Bazley against Temple for masses 2, 1 and 20 and charges −1, −1 and 10

In the 3D continuum (ħ = 1), three particles with masses 2, 1 and 20 and charges −1, −1 and 10 have
H = p₁²/4 + p₂²/2 + p₃²/40 + 1/r₁₂ − 10/r₁₃ − 10/r₂₃.
E is the bottom of the spectrum at zero total momentum.

Final and intermediate bounds are rounded outwards (lower ones down, upper ones up), with the masses around a fixed centre rounded up. Gaps come from the printed bounds.

1. Bazley's projection. Since p₃² = (p₁ + p₂)² = p₁²/2 − p₂² + 2((1/2)p₁ + p₂)², the kinetic energy is at least that of masses 1.91 and 1.06 around a fixed centre. Without 1/r₁₂ the ground state is exp(−19.1r₁₃ − 10.6r₂₃), at −191/2 − 53 = −297/2, and the next level is 159/4 higher. That alone gives E ≥ −148.5. The bare ground state has ⟨r₁₂⟩ = 3/38.2 + 3/21.2 − (3·19.1² + 7·19.1·10.6 + 3·10.6²)/(2·29.7³) ≤ 0.1657, so by Cauchy–Schwarz 1/r₁₂ is at least 1/0.1657 times its projector. That lifts this one state and leaves the next level where it is.
E ≥ −297/2 + min(1/0.1657, 159/4) ≥ −142.465. It also shows that H's second level is at least −108.75.

2. Unscreened exponents. For ψ = exp(−18.2r₁₃ − 9.52r₂₃),
Hψ/ψ = −138.67196 + 0.01/r₁₃ − 0.004/r₂₃ + 1/r₁₂ − 8.6632·cos θ, with θ the angle at 3.
1/r₁₃ has mean and standard deviation 18.2, and 1/r₂₃ has 9.52; cos θ has mean 0 and variance 1/3. These are independent. Particle 2's cloud has the potential 1/r − (9.52 + 1/r)e^(−19.04r), and ⟨1/r₁₂²⟩ = ∫k dk/((1 + k²/1324.96)(1 + k²/362.5216))².
⟨1/r₁₂⟩ = 18.2·9.52·(18.2² + 3·18.2·9.52 + 9.52²)/27.72³ ≈ 7.65991
⟨1/r₁₂²⟩ = 2·173.264²·421.8704/240.6096² − 8·173.264⁴·ln(18.2/9.52)/240.6096³ ≈ 102.111, so Var(1/r₁₂) ≈ 43.437
⟨1/(r₁₂r₁₃)⟩ = 18.2²·9.52·37.24/27.72² ≈ 152.828, so their covariance is about 13.418
⟨1/(r₁₂r₂₃)⟩ = 9.52²·18.2·45.92/27.72² ≈ 98.5736, so their covariance is about 25.651
⟨cos θ/r₁₂⟩ = 173.264²/27.72³ ≈ 1.4094
H's mean is −138.67196 + 0.01·18.2 − 0.004·9.52 + 7.65991, between −130.869 and −130.868, so E ≤ −130.868. Its variance, about (0.01·18.2)² + (0.004·9.52)² + 8.6632²/3 + 43.437 + 0.02·13.418 − 0.008·25.651 − 17.3264·1.4094, is at most 44.14.
Temple's inequality, mean − variance/(second level − mean), gives E ≥ −130.869 − 44.14/(130.868 − 108.75) ≥ −132.865.

3. Screened exponents. For ψ = exp(−18r₁₃ − 9r₂₃),
Hψ/ψ = −131.625 − 0.1/r₁₃ − 0.55/r₂₃ + 1/r₁₂ − 8.1·cos θ.
1/r₁₃ has mean and standard deviation 18, and 1/r₂₃ has 9.
⟨1/r₁₂⟩ = 18·9·(18² + 3·18·9 + 9²)/27³ ≈ 7.33333
⟨1/r₁₂²⟩ = 2·162²·405/243² − 8·162⁴·ln(18/9)/243³ ≈ 93.8315, so Var(1/r₁₂) ≈ 40.054
⟨1/(r₁₂r₁₃)⟩ = 18²·9·36/27² = 144, so their covariance is about 12
⟨1/(r₁₂r₂₃)⟩ = 9²·18·45/27² = 90, so their covariance is about 24
⟨cos θ/r₁₂⟩ = 162²/27³ ≈ 1.3333
H's mean is −131.625 − 0.1·18 − 0.55·9 + 7.33333, between −131.042 and −131.041, so E ≤ −131.041. Its variance, about (0.1·18)² + (0.55·9)² + 8.1²/3 + 40.054 − 0.2·12 − 1.1·24 − 16.2·1.3333, is at most 39.27.
Temple's inequality gives E ≥ −131.042 − 39.27/(131.041 − 108.75) ≥ −132.804.

4. Retuned exponents, aimed at Temple's bound. For ψ = exp(−18.1r₁₃ − 9.2r₂₃),
Hψ/ψ = −134.52875 − 0.045/r₁₃ − 0.34/r₂₃ + 1/r₁₂ − 8.326·cos θ.
1/r₁₃ has mean and standard deviation 18.1, and 1/r₂₃ has 9.2.
⟨1/r₁₂⟩ = 18.1·9.2·(18.1² + 3·18.1·9.2 + 9.2²)/27.3³ ≈ 7.46247
⟨1/r₁₂²⟩ = 2·166.52²·412.25/242.97² − 8·166.52⁴·ln(18.1/9.2)/242.97³ ≈ 97.0726, so Var(1/r₁₂) ≈ 41.384
⟨1/(r₁₂r₁₃)⟩ = 18.1²·9.2·36.5/27.3² ≈ 147.609, so their covariance is about 12.538
⟨1/(r₁₂r₂₃)⟩ = 9.2²·18.1·45.4/27.3² ≈ 93.3222, so their covariance is about 24.667
⟨cos θ/r₁₂⟩ = 166.52²/27.3³ ≈ 1.3628
H's mean is −134.52875 − 0.045·18.1 − 0.34·9.2 + 7.46247, between −131.009 and −131.008, so E ≤ −131.008. Its variance, about (0.045·18.1)² + (0.34·9.2)² + 8.326²/3 + 41.384 − 0.09·12.538 − 0.68·24.667 − 16.652·1.3628, is at most 34.35.
Temple's inequality gives E ≥ −131.009 − 34.35/(131.008 − 108.75) ≥ −132.553.

Result: −132.553 ≤ E ≤ −131.041. Relative to the trial state's total binding, 131.041, the gaps are 13.3% (no repulsion), 8.7% (Bazley), 1.4% (Temple, unscreened exponents), 1.3% (Temple, screened exponents) and 1.2% (Temple, retuned exponents). A large basis gives −131.113 (uncertified), 1.44 above the lower bound and 0.072 below the upper. By Eckart's inequality, the ground state's weight in exp(−18r₁₃ − 9r₂₃) is at least (131.041 − 108.75)/(132.553 − 108.75) ≥ 0.936.

Second case. Three particles with masses 2, 1 and 20 and charges −1/2, −1 and 10 have
H = p₁²/4 + p₂²/2 + p₃²/40 + 1/(2r₁₂) − 5/r₁₃ − 10/r₂₃.

1. Bazley's projection. Dropping p₃²/40 leaves the masses 2 and 1 around a fixed centre. Without 1/(2r₁₂) the ground state is exp(−10r₁₃ − 10r₂₃), at −25 − 50 = −75, and the next level is 75/4 higher. That alone gives E ≥ −75. The bare ground state has ⟨r₁₂⟩ = 35/(16·10) = 7/32, so by Cauchy–Schwarz 1/(2r₁₂) is at least (1/2)/(7/32) times its projector.
E ≥ −75 + min((1/2)/(7/32), 75/4) = −509/7 ≥ −72.715. It also shows that H's second level is at least −56.25.

2. Unscreened exponents. For ψ = exp(−9.09r₁₃ − 9.52r₂₃),
Hψ/ψ = −70.3036875 − 0.0005/r₁₃ − 0.004/r₂₃ + 1/(2r₁₂) − 4.32684·cos θ, with θ the angle at 3.
1/r₁₃ has mean and standard deviation 9.09, and 1/r₂₃ has 9.52; cos θ has mean 0 and variance 1/3. These are independent. Particle 2's cloud has the potential 1/r − (9.52 + 1/r)e^(−19.04r), and ⟨1/r₁₂²⟩ = ∫k dk/((1 + k²/330.5124)(1 + k²/362.5216))².
⟨1/r₁₂⟩ = 9.09·9.52·(9.09² + 3·9.09·9.52 + 9.52²)/18.61³ ≈ 5.81190
⟨1/r₁₂²⟩ = 2·86.5368²·173.2585/8.0023² − 8·86.5368⁴·ln(9.52/9.09)/8.0023³ ≈ 57.6542, so Var(1/r₁₂) ≈ 23.876
⟨1/(r₁₂r₁₃)⟩ = 9.09²·9.52·28.13/18.61² ≈ 63.8913, so their covariance is about 11.061
⟨1/(r₁₂r₂₃)⟩ = 9.52²·9.09·27.7/18.61² ≈ 65.8908, so their covariance is about 10.562
⟨cos θ/r₁₂⟩ = 86.5368²/18.61³ ≈ 1.1619
H's mean is −70.3036875 − 0.0005·9.09 − 0.004·9.52 + (1/2)·5.81190, between −67.441 and −67.440, so E ≤ −67.440. Its variance, about (0.0005·9.09)² + (0.004·9.52)² + 4.32684²/3 + (1/4)·23.876 − 0.0005·11.061 − 0.004·10.562 − 4.32684·1.1619, is at most 7.136.
Temple's inequality, mean − variance/(second level − mean), gives E ≥ −67.441 − 7.136/(67.440 − 56.25) ≥ −68.079.

3. Screened exponents. For ψ = exp(−8.8r₁₃ − 9.4r₂₃),
Hψ/ψ = −67.685 − 0.16/r₁₃ − 0.13/r₂₃ + 1/(2r₁₂) − 4.136·cos θ.
1/r₁₃ has mean and standard deviation 8.8, and 1/r₂₃ has 9.4.
⟨1/r₁₂⟩ = 8.8·9.4·(8.8² + 3·8.8·9.4 + 9.4²)/18.2³ ≈ 5.680084
⟨1/r₁₂²⟩ = 2·82.72²·165.8/10.92² − 8·82.72⁴·ln(9.4/8.8)/10.92³ ≈ 55.07476, so Var(1/r₁₂) ≈ 22.811
⟨1/(r₁₂r₁₃)⟩ = 8.8²·9.4·27.6/18.2² ≈ 60.65401, so their covariance is about 10.669
⟨1/(r₁₂r₂₃)⟩ = 9.4²·8.8·27/18.2² ≈ 63.38104, so their covariance is about 9.9883
⟨cos θ/r₁₂⟩ = 82.72²/18.2³ ≈ 1.1350
H's mean is −67.685 − 0.16·8.8 − 0.13·9.4 + (1/2)·5.680084, between −67.475 and −67.474, so E ≤ −67.474. Its variance, about (0.16·8.8)² + (0.13·9.4)² + 4.136²/3 + (1/4)·22.811 − 0.16·10.669 − 0.13·9.9883 − 4.136·1.1350, is at most 7.181.
Temple's inequality gives E ≥ −67.475 − 7.181/(67.474 − 56.25) ≥ −68.115.

4. Retuned exponents, aimed at Temple's bound. For ψ = exp(−9r₁₃ − 9.47r₂₃),
Hψ/ψ = −69.3574725 − 0.05/r₁₃ − 0.0565/r₂₃ + 1/(2r₁₂) − 4.2615·cos θ.
1/r₁₃ has mean and standard deviation 9, and 1/r₂₃ has 9.47.
⟨1/r₁₂⟩ = 9·9.47·(9² + 3·9·9.47 + 9.47²)/18.47³ ≈ 5.76739
⟨1/r₁₂²⟩ = 2·85.23²·170.6809/8.6809² − 8·85.23⁴·ln(9.47/9)/8.6809³ ≈ 56.7759, so Var(1/r₁₂) ≈ 23.513
⟨1/(r₁₂r₁₃)⟩ = 9²·9.47·27.94/18.47² ≈ 62.8243, so their covariance is about 10.918
⟨1/(r₁₂r₂₃)⟩ = 9.47²·9·27.47/18.47² ≈ 64.9931, so their covariance is about 10.376
⟨cos θ/r₁₂⟩ = 85.23²/18.47³ ≈ 1.1529
H's mean is −69.3574725 − 0.05·9 − 0.0565·9.47 + (1/2)·5.76739, between −67.459 and −67.458, so E ≤ −67.458. Its variance, about (0.05·9)² + (0.0565·9.47)² + 4.2615²/3 + (1/4)·23.513 − 0.05·10.918 − 0.0565·10.376 − 4.2615·1.1529, is at most 6.376.
Temple's inequality gives E ≥ −67.459 − 6.376/(67.458 − 56.25) ≥ −68.028.

Result: −68.028 ≤ E ≤ −67.474. Relative to the trial state's total binding, 67.474, the gaps are 11.2% (no repulsion), 7.8% (Bazley), 0.90% (Temple, unscreened exponents), 0.95% (Temple, screened exponents) and 0.82% (Temple, retuned exponents). A large basis gives −67.509 (uncertified). By Eckart's inequality, the ground state's weight in exp(−8.8r₁₃ − 9.4r₂₃) is at least (67.474 − 56.25)/(68.028 − 56.25) ≥ 0.952.